From D towards DQG, one inequality at a time: ClOF, (4e, 4o)

The model geometry is Cs, with these bond lengths in Å: O–F 1.40; Cl–O 1.69. Angle: Cl–O–F 107°. H is the Coulomb Hamiltonian of 4 electrons in the 4 natural orbitals of a ¹A′ CASSCF/cc-pVTZ solution, with 15 inner orbitals (11 a′, 4 a″) kept full. This finite model is defined by its integrals in double precision, and its lower bounds say nothing about the continuum.

Orbitals (Cs labels; main atomic weights):
1 (a′): σ(Cl–O); O 2p 56%, Cl 3p 40%
2 (a′): σ(O–F); F 2p 55%, O 2p 43%
3 (a′): σ*(O–F); O 2p 44%, F 2p 38%
4 (a′): σ*(Cl–O); Cl 3p 49%, O 2p 38%

The determinant Φ with occupations |2200⟩ lies at −633.6647 hartree. E is H's lowest singlet eigenvalue, in millihartree (mEh) from there, and −E will be called the correlation energy. Starting from the D lower bound, how much does each short violated inequality of type Q or G buy?

Energy bounds are rounded outwards (lower ones down, upper ones up). The gaps and percentages that follow come from the printed numbers.

⟨H⟩ is linear in the one- and two-electron density matrices (the moments), so its minimum under conditions that every state obeys is a lower bound, here certified in interval arithmetic. The minimizing moments are called the optimum. With annihilators a, occupations n = a†a and their total N, ⟨B†B⟩ ≥ 0 for any linear combination B of monomials aa (D), a†a† (Q) or a†a (G). The moments are spin-invariant, and obey the sum rules ⟨X(N − 4)⟩ = ⟨XS_z⟩ = 0 for X = 1 or a†a.

Full CI (20 ¹A′ functions) gives a state Ψ with the leading weights |2200⟩ 0.932, |2020⟩ 0.036, |0202⟩ 0.021, |1111⟩ 0.0051, |0211⟩ 0.0024, |2011⟩ 0.0016 and occupations 1.944, 1.917, 0.085, 0.055. Ψ proves E ≤ −95.59 and is numerically exact, so a lower bound's gap to that is its own slack. D gives E ≥ −602.2, a gap of 530% of the correlation energy, and DQG gives E ≥ −98.62 (3.2%, in 0.02 s). Each step below finds a few monomials that expose a violation in the last optimum, imposes the condition on all their combinations (a small block of its matrix), and minimizes again. Progress is given as a share of the way from D to DQG. Moments are uncertified, and those of the D optimum include the occupations 1.918, 1.787, 0.210, 0.085.

Step 1. The optimum violates Q on orbital 1 [σ(Cl–O)]. For B = a†₁↑a†₁↓, B†B = (1−n₁↑)(1−n₁↓) = 1 − n₁↑ − n₁↓ + n₁↑n₁↓ has the mean 0.025 in Ψ, but −0.886 in that optimum. Then E ≥ −402.4, up by 199.8, and 40% of the way.

Step 2. The optimum violates G on orbitals 1 [σ(Cl–O)] and 2 [σ(O–F)]. Take B₁ = a†₁↑a₂↓ and B₂ = a†₂↑a₁↓.
rounded mean of | Ψ | after step 1
B₁†B₁ = (1−n₁↑)n₂↓ = n₂↓ − n₁↑n₂↓ | 0.025 | 0.023
B₂†B₂ = n₁↓(1−n₂↑) = n₁↓ − n₁↓n₂↑ | 0.038 | −0.053
B₁†B₂ = a†₂↓a₁↑a†₂↑a₁↓ = −a†₂↑a†₂↓a₁↓a₁↑ | −0.003 | 0.757
The last column's −0.053 for B₂ is already impossible, and the cross term makes it worse. For B = B₁ − B₂, ⟨B†B⟩ = 0.023 − 0.053 − 2×0.757 = −1.544, against 0.069 in Ψ. Then E ≥ −366.2, up by 36.2, and 47% of the way.

Step 3. The optimum violates G on orbitals 1 [σ(Cl–O)] and 2 [σ(O–F)]. Take B₁ = a†₂↑a₂↓ and B₂ = a†₂↑a₁↓.
rounded mean of | Ψ | after step 2
B₁†B₁ = (1−n₂↑)n₂↓ = n₂↓ − n₂↑n₂↓ | 0.003 | 0.064
B₂†B₂ = n₁↓(1−n₂↑) = n₁↓ − n₁↓n₂↑ | 0.038 | 0.000
B₁†B₂ = (1 − n₂↑)a†₂↓a₁↓ | 0.001 | −0.419
In the last column B₂ has a mean square of about zero, which by Cauchy–Schwarz leaves no room for such a cross term. For B = B₁ + B₂, ⟨B†B⟩ = 0.064 + 0.000 − 2×0.419 = −0.774, against 0.043 in Ψ. Then E ≥ −318.2, up by 48.0, and 56% of the way.

Step 4. The optimum violates Q on orbitals 2 [σ(O–F)] and 3 [σ*(O–F)]. Take B₁ = a†₂↑a†₂↓ and B₂ = a†₂↑a†₃↓.
rounded mean of | Ψ | after step 3
B₁†B₁ = (1−n₂↑)(1−n₂↓) = 1 − n₂↑ − n₂↓ + n₂↑n₂↓ | 0.039 | 0.038
B₂†B₂ = (1−n₂↑)(1−n₃↓) = 1 − n₂↑ − n₃↓ + n₂↑n₃↓ | 0.003 | 0.003
B₁†B₂ = −(1 − n₂↑)a†₃↓a₂↓ | 0.000 | 0.196
In the last column the cross term's size exceeds the Cauchy–Schwarz limit √(0.038×0.003) = 0.011. For B = B₁ − B₂, ⟨B†B⟩ = 0.038 + 0.003 − 2×0.196 = −0.351, against 0.042 in Ψ. Then E ≥ −267.2, up by 51.0, and 67% of the way.

Step 5. The optimum violates G on orbitals 1 [σ(Cl–O)], 2 [σ(O–F)] and 4 [σ*(Cl–O)]. Take B₁ = a†₁↑a₄↓ and B₂ = a†₂↑a₁↓.
rounded mean of | Ψ | after step 4
B₁†B₁ = (1−n₁↑)n₄↓ = n₄↓ − n₁↑n₄↓ | 0.024 | 0.093
B₂†B₂ = n₁↓(1−n₂↑) = n₁↓ − n₁↓n₂↑ | 0.038 | 0.006
B₁†B₂ = a†₄↓a₁↑a†₂↑a₁↓ = −a†₂↑a†₄↓a₁↓a₁↑ | 0.001 | 0.147
In the last column the cross term's size exceeds the Cauchy–Schwarz limit √(0.093×0.006) = 0.024. For B = B₁ − B₂, ⟨B†B⟩ = 0.093 + 0.006 − 2×0.147 = −0.195, against 0.060 in Ψ. Then E ≥ −262.2, up by 5.0, and 68% of the way.

Step 6. The optimum violates G on orbitals 1 [σ(Cl–O)], 2 [σ(O–F)] and 3 [σ*(O–F)]. Take B₁ = a†₂↑a₃↓ and B₂ = a†₁↑a₂↓.
rounded mean of | Ψ | after step 5
B₁†B₁ = (1−n₂↑)n₃↓ = n₃↓ − n₂↑n₃↓ | 0.039 | 0.085
B₂†B₂ = (1−n₁↑)n₂↓ = n₂↓ − n₁↑n₂↓ | 0.025 | 0.000
B₁†B₂ = a†₃↓a₂↑a†₁↑a₂↓ = −a†₁↑a†₃↓a₂↓a₂↑ | 0.000 | 0.102
In the last column B₂ has a mean square of about zero, which by Cauchy–Schwarz leaves no room for such a cross term. For B = B₁ − B₂, ⟨B†B⟩ = 0.085 + 0.000 − 2×0.102 = −0.119, against 0.064 in Ψ. Then E ≥ −259.1, up by 3.1, and 68% of the way.

Step 7. The optimum violates G on orbitals 1 [σ(Cl–O)], 2 [σ(O–F)], 3 [σ*(O–F)] and 4 [σ*(Cl–O)]. Take B₁ = a†₄↓a₁↓, B₂ = a†₂↓a₃↓ and B₃ = a†₁↑a₄↑.
rounded mean of | Ψ | after step 6
B₁†B₁ = n₁↓(1−n₄↓) = n₁↓ − n₁↓n₄↓ | 0.971 | 0.908
B₂†B₂ = (1−n₂↓)n₃↓ = n₃↓ − n₂↓n₃↓ | 0.040 | 0.088
B₃†B₃ = (1−n₁↑)n₄↑ = n₄↑ − n₁↑n₄↑ | 0.026 | 0.084
B₁†B₂ = a†₁↓a₄↓a†₂↓a₃↓ = −a†₁↓a†₂↓a₄↓a₃↓ | −0.022 | −0.274
B₁†B₃ = a†₁↓a₄↓a†₁↑a₄↑ = a†₁↑a†₁↓a₄↓a₄↑ | −0.148 | −0.317
B₂†B₃ = a†₃↓a₂↓a†₁↑a₄↑ = −a†₁↑a†₃↓a₄↑a₂↓ | 0.007 | −0.004
For B = B₁ + 2B₂ + 2B₃, the last column gives ⟨B†B⟩ = 0.908 + 4×0.088 + 4×0.084 − 4×0.274 − 4×0.317 − 8×0.004 = −0.800, against 0.611 in Ψ. Then E ≥ −235.8, up by 23.3, and 73% of the way.

Step 8. The optimum violates G on orbitals 1 [σ(Cl–O)] and 4 [σ*(Cl–O)]. Take B₁ = a†₁↑a₄↓ and B₂ = a†₁↑a₁↓.
rounded mean of | Ψ | after step 7
B₁†B₁ = (1−n₁↑)n₄↓ = n₄↓ − n₁↑n₄↓ | 0.024 | 0.059
B₂†B₂ = (1−n₁↑)n₁↓ = n₁↓ − n₁↑n₁↓ | 0.003 | 0.002
B₁†B₂ = (1 − n₁↑)a†₄↓a₁↓ | 0.000 | −0.072
In the last column the cross term's size exceeds the Cauchy–Schwarz limit √(0.059×0.002) = 0.011. For B = B₁ + B₂, ⟨B†B⟩ = 0.059 + 0.002 − 2×0.072 = −0.083, against 0.027 in Ψ. Then E ≥ −232.8, up by 3.0, and 73% of the way.

Step 9. The optimum violates Q on orbitals 1 [σ(Cl–O)] and 3 [σ*(O–F)]. Take B₁ = a†₁↑a†₁↓ and B₂ = a†₁↑a†₃↓.
rounded mean of | Ψ | after step 8
B₁†B₁ = (1−n₁↑)(1−n₁↓) = 1 − n₁↑ − n₁↓ + n₁↑n₁↓ | 0.025 | 0.055
B₂†B₂ = (1−n₁↑)(1−n₃↓) = 1 − n₁↑ − n₃↓ + n₁↑n₃↓ | 0.023 | 0.008
B₁†B₂ = −(1 − n₁↑)a†₃↓a₁↓ | 0.000 | 0.074
In the last column the cross term's size exceeds the Cauchy–Schwarz limit √(0.055×0.008) = 0.021. For B = B₁ − B₂, ⟨B†B⟩ = 0.055 + 0.008 − 2×0.074 = −0.085, against 0.048 in Ψ. Then E ≥ −228.6, up by 4.2, and 74% of the way.

Step 10. The optimum violates Q on orbitals 2 [σ(O–F)] and 3 [σ*(O–F)]. Take B₁ = a†₃↑a†₃↓, B₂ = a†₂↑a†₂↓ and B₃ = a†₂↑a†₃↓.
rounded mean of | Ψ | after step 9
B₁†B₁ = (1−n₃↑)(1−n₃↓) = 1 − n₃↑ − n₃↓ + n₃↑n₃↓ | 0.953 | 0.882
B₂†B₂ = (1−n₂↑)(1−n₂↓) = 1 − n₂↑ − n₂↓ + n₂↑n₂↓ | 0.039 | 0.067
B₃†B₃ = (1−n₂↑)(1−n₃↓) = 1 − n₂↑ − n₃↓ + n₂↑n₃↓ | 0.003 | 0.012
B₁†B₂ = a₃↓a₃↑a†₂↑a†₂↓ = a†₂↑a†₂↓a₃↓a₃↑ | −0.188 | −0.280
B₁†B₃ = −(1 − n₃↓)a†₂↑a₃↑ | 0.000 | 0.112
B₂†B₃ = −(1 − n₂↑)a†₃↓a₂↓ | 0.000 | 0.029
For B = B₁ + 2B₂ − 2B₃, the last column gives ⟨B†B⟩ = 0.882 + 4×0.067 + 4×0.012 − 4×0.280 − 4×0.112 − 8×0.029 = −0.602, against 0.369 in Ψ. Then E ≥ −210.8, up by 17.8, and 78% of the way.

Some later steps, taken in the same way:
step | type | the block's lowest eigenvalue | E ≥ | of the way | gap over −E
15 | Q | −0.015 | −194.2 | 81% | 103%
20 | G | −0.014 | −185.0 | 83% | 94%
30 | Q | −0.0034 | −181.4 | 84% | 90%
40 | G | −0.0015 | −180.4 | 84% | 89%

At step 10, withdrawing the block of step 1, 2, 3, 4, 5, 6, 7, 8, 9 or 10 would cost under 0.1, 16.9, 5.8, under 0.1, 0.6, 13.1, 33.8, 2.9, 5.3 or 17.8 mEh. After step 40, the whole matrices still have an eigenvalue of −0.051 in Q and −0.28 in G.